Ground state of 3 logarithmic charges on the interval (−1, 3) beside 3 fixed charges

3 classical unit charges move on the interval (−1, 3), with the pair energy −ln|x − x′|. Each also has the energy U(x) = −(1/2) ln|x + 1| − 2 ln|x| − 2 ln|x − 3|, from a charge 1/2 fixed at −1, a charge 2 fixed at 0 and a charge 2 fixed at 3. Find the lowest energy E₀, and how many charges lie on each side of 0.

Bounds, including the cost of any other n, are rounded outwards (lower ones down, upper ones up). Gaps come from the printed bounds.

With the order fixed, and the number n of charges left of 0, every term is convex, so the energy lies above its tangent plane and a stationary point is that sector's minimum. Following Stieltjes, let y = Π(x − x_i). The force on x_i from the other mobile charges is y″/(2y′), and must equal U′ = −(1/2)/(x + 1) − 2/x − 2/(x − 3). So (x³ − 2x² − 3x)y″ + (9x² − 7x − 12)y′ vanishes at all 3 zeros of y, and is a multiple of y. The leading power fixes the factor as 33x + λ, with λ still free.

Moving 33xy to the left leaves a tridiagonal eigenvalue problem for λ:
1 ↦ −33x
x ↦ −24x² − 7x − 12
x² ↦ −13x³ − 18x² − 30x
x³ ↦ −33x³ − 54x²
The leading minors of λ minus this matrix, by the three-term recursion, are
λ
λ² + 7λ − 396
λ³ + 25λ² − 990λ − 7128
λ⁴ + 58λ³ − 867λ² − 44712λ + 42768

The last has 4 real roots. Each gives a y with a different n, as isolating its zeros in interval arithmetic shows, so every sector is covered. Σx and E use the unrounded zeros.
λ | Σx | zeros | n | E, at least
−59.794 | −2.061 | −0.944, −0.723, −0.393 | 3 | 0.3619
−27.154 | 0.45 | −0.918, −0.594, 1.962 | 2 | −5.2103
0.94 | 2.611 | −0.862, 1.278, 2.195 | 1 | −6.915260
28.008 | 4.693 | 0.787, 1.576, 2.33 | 0 | −4.8964
Each sector attains its E, so −6.915260 ≤ E₀ ≤ −6.915259, with n = 1. Any other n costs at least 1.7 more. For n = 1, y ≈ x³ − 2.611x² − 0.1896x + 2.419.

Cluster bounds, for comparison. Averaging over all subsets of m charges, E is 6/(m(m − 1)) times the mean energy of a subset in the weaker field tU, with t = (m − 1)/2. The same equation gives a subset's minimum. The last column is the gap per pair, relative to the unit coupling.
m | t | best positions | minimum | factor | lower bound | gap
2 | 1/2 | −0.859, 1.951 | −2.72857 | 3 | −8.186 | 42%